A wire network of nine cells at flux 2/5 per square

· 1 2 · · ·
· 3 4 5 5 6
7 8 4 9 5 ·
7 8 · · · ·

Equal digits mark the unit squares of one cell, and thin wires follow the cells' outlines. With f = 2/5 flux quanta per square, bound the lowest eigenvalue λ of (−i d/ds − a)², where a is the vector potential along a wire and junctions are Kirchhoff. In a superconductor, λ sets the Little–Parks shift of Tc.

Bounds are rounded outwards (lower ones down, upper ones up). Percentages come from the printed bounds.

From the picture's lower left corner, the junctions are at A(2, 4), B(1, 3), C(2, 3), D(3, 3), E(5, 3), F(1, 2), G(2, 2), H(3, 2), I(5, 2), J(2, 1), K(3, 1), L(4, 1), M(1, 0). A ring of length P whose flux is δ from an integer costs at least (2πδ/P)². Share out each wire's kinetic energy among rings:

cells enclosed | wires | P | flux | level | share | share×level ≥
1 | AB AC BC | 4 | 2/5 | π²/25 | 1/4 | 0.0986
2 | AC AD CD | 4 | 2/5 | π²/25 | 1/4 | 0.0986
3 | BC BF CG FG | 4 | 2/5 | π²/25 | 1/4 | 0.0986
6 | EI EI′ | 4 | 2/5 | π²/25 | 1/4 | 0.0986
7 | FM FM′ | 6 | 4/5 | π²/225 | 1/2 | 0.0219
9 | HK HL KL | 4 | 2/5 | π²/25 | 1/4 | 0.0986
4, 8 | CD CG DH FG FM HK JK JM | 10 | 8/5 | 4π²/625 | 1/4 | 0.0157
5, 6 | DE DH EI′ HL IL | 10 | 8/5 | 4π²/625 | 1/4 | 0.0157
5, 9 | DE DH EI HK IL KL | 8 | 8/5 | π²/100 | 1/4 | 0.0246
7, 8 | FG FM′ GJ JM | 8 | 8/5 | π²/100 | 1/4 | 0.0246
1, 3, 8 | AB AC BF CG FM GJ JM | 10 | 8/5 | 4π²/625 | 1/4 | 0.0157
2, 3, 4 | AC AD BC BF DH FG GJ HK JK | 10 | 8/5 | 4π²/625 | 1/4 | 0.0157
4, 5, 9 | CD CG DE EI GJ IL JK KL | 10 | 12/5 | 4π²/625 | 1/4 | 0.0157
3, 4, 5, 7, 8, 9 | BC BF CD DE EI FM′ IL JK JM KL | 16 | 22/5 | π²/400 | 1/4 | 0.0061

No wire's shares may exceed 1 in all, and each wire collects share×level from every ring through it. The phase θ is for later.

wire | cells beside it | ℓ | θ = 2πf∫x dy | share used | cost per probability
AB | 1 | 2 | −4π/5 | 1/2 | 0.0986 + 0.0157 = 0.1143
AC | 1, 2 | 1 | −8π/5 | 1 | 0.0986 + 0.0986 + 0.0157 + 0.0157 = 0.2286
AD | 2 | 2 | −12π/5 | 1/2 | 0.0986 + 0.0157 = 0.1143
BC | 1, 3 | 1 | 0 | 1 | 0.0986 + 0.0986 + 0.0157 + 0.0061 = 0.2190
BF | 3 | 1 | −4π/5 | 1 | 0.0986 + 0.0157 + 0.0157 + 0.0061 = 0.1361
CD | 2, 4 | 1 | 0 | 1 | 0.0986 + 0.0157 + 0.0157 + 0.0061 = 0.1361
CG | 3, 4 | 1 | −8π/5 | 1 | 0.0986 + 0.0157 + 0.0157 + 0.0157 = 0.1457
DE | 5 | 2 | 0 | 1 | 0.0157 + 0.0246 + 0.0157 + 0.0061 = 0.0621
DH | 4, 5 | 1 | −12π/5 | 1 | 0.0157 + 0.0157 + 0.0246 + 0.0157 = 0.0717
EI | 5, 6 | 1 | −4π | 1 | 0.0986 + 0.0246 + 0.0157 + 0.0061 = 0.1450
EI′ | 6 | 3 | −24π/5 | 1/2 | 0.0986 + 0.0157 = 0.1143
FG | 3, 8 | 1 | 0 | 1 | 0.0986 + 0.0157 + 0.0246 + 0.0157 = 0.1546
FM | 7, 8 | 2 | −8π/5 | 1 | 0.0219 + 0.0157 + 0.0157 = 0.0533
FM′ | 7 | 4 | 0 | 1 | 0.0219 + 0.0246 + 0.0061 = 0.0526
GJ | 4, 8 | 1 | −8π/5 | 1 | 0.0246 + 0.0157 + 0.0157 + 0.0157 = 0.0717
HK | 4, 9 | 1 | −12π/5 | 1 | 0.0986 + 0.0157 + 0.0246 + 0.0157 = 0.1546
HL | 5, 9 | 2 | −16π/5 | 1/2 | 0.0986 + 0.0157 = 0.1143
IL | 5 | 2 | −4π | 1 | 0.0157 + 0.0246 + 0.0157 + 0.0061 = 0.0621
JK | 4 | 1 | 0 | 1 | 0.0157 + 0.0157 + 0.0157 + 0.0061 = 0.0532
JM | 8 | 2 | −8π/5 | 1 | 0.0157 + 0.0246 + 0.0157 + 0.0061 = 0.0621
KL | 9 | 1 | 0 | 1 | 0.0986 + 0.0246 + 0.0157 + 0.0061 = 0.1450

The cheapest wire bounds the whole, so λ ≥ 0.0526, set by FM′. From above, London's trial state has constant modulus. If its phase winds (1, 0, 0, 1, 1, 0, 1, 1, 0) times around the cells, its loop currents 2πj obey Kirchhoff's equations, with lengths as resistances and winding − flux as the source:

4j₁ − j₂ − j₃ = 1 − 2/5
−j₁ + 4j₂ − j₄ = −2/5
−j₁ + 4j₃ − j₄ − j₈ = −2/5
−j₂ − j₃ + 6j₄ − j₅ − j₈ − j₉ = 1 − 4/5
−j₄ + 8j₅ − j₆ − 2j₉ = 1 − 6/5
−j₅ + 4j₆ = −2/5
6j₇ − 2j₈ = 1 − 4/5
−j₃ − j₄ − 2j₇ + 6j₈ = 1 − 4/5
−j₄ − 2j₅ + 4j₉ = −2/5

Thus j ≈ (0.11332, −0.07745, −0.06928, −0.02311, −0.07921, −0.11980, 0.04423, 0.03268, −0.14538), and Σj×(right side) ≈ 0.25936. Times 4π², over the total length 33, this gives λ ≤ 0.3103. The windings (1, 0, 0, 1, 2, 0, 1, 1, 0) give the next-lowest value, 0.3111.

Solving on each wire gives an exact count. The levels below k² number Σ⌊kℓ/π⌋ plus the negative pivots of the Hermitian matrix with diagonal Σ cot kℓ and off-diagonals −Σexp(iθ)/sin kℓ.

Here every kℓ is below π, so only the pivots count.

k | pivots, A to M | count
0.4036 | 4.26, 5.19, 7.12, 5.59, 3.33, 4.20, 4.85, 4.34, 2.68, 4.30, 3.92, 2.22, 0.0015 | 0
0.4037 | 4.25, 5.19, 7.12, 5.59, 3.33, 4.20, 4.85, 4.33, 2.68, 4.29, 3.92, 2.22, −8.1×10⁻⁵ | 1

The count gives 0.162892 ≤ λ ≤ 0.162974. The rings reach 32% of that upper bound, and London's exceeds it by 90%.

The three methods at this and other fields:

flux f | rings' bound, best shares | λ | London's bound | windings
1/16 | 0.0264 | 0.0493 to 0.0494 | 0.0506 | (0, 0, 0, 0, 0, 0, 0, 0, 0)
1/8 | 0.0598 | 0.120 to 0.121 | 0.160 | (0, 0, 0, 0, 1, 0, 0, 0, 0)
3/16 | 0.0713 | 0.137 to 0.138 | 0.196 | (0, 0, 0, 0, 1, 0, 0, 1, 0)
1/4 | 0.0667 | 0.153 to 0.154 | 0.218 | (0, 0, 0, 1, 1, 0, 0, 1, 0)
3/8 | 0.0742 | 0.188 to 0.189 | 0.293 | (1, 0, 0, 1, 1, 0, 1, 1, 0)
2/5 | 0.0553 | 0.162892 to 0.162974 | 0.311 | (1, 0, 0, 1, 1, 0, 1, 1, 0)
1/2 | 0.0522 | 0.114 to 0.115 | 0.332 | (0, 1, 1, 1, 2, 0, 1, 1, 0)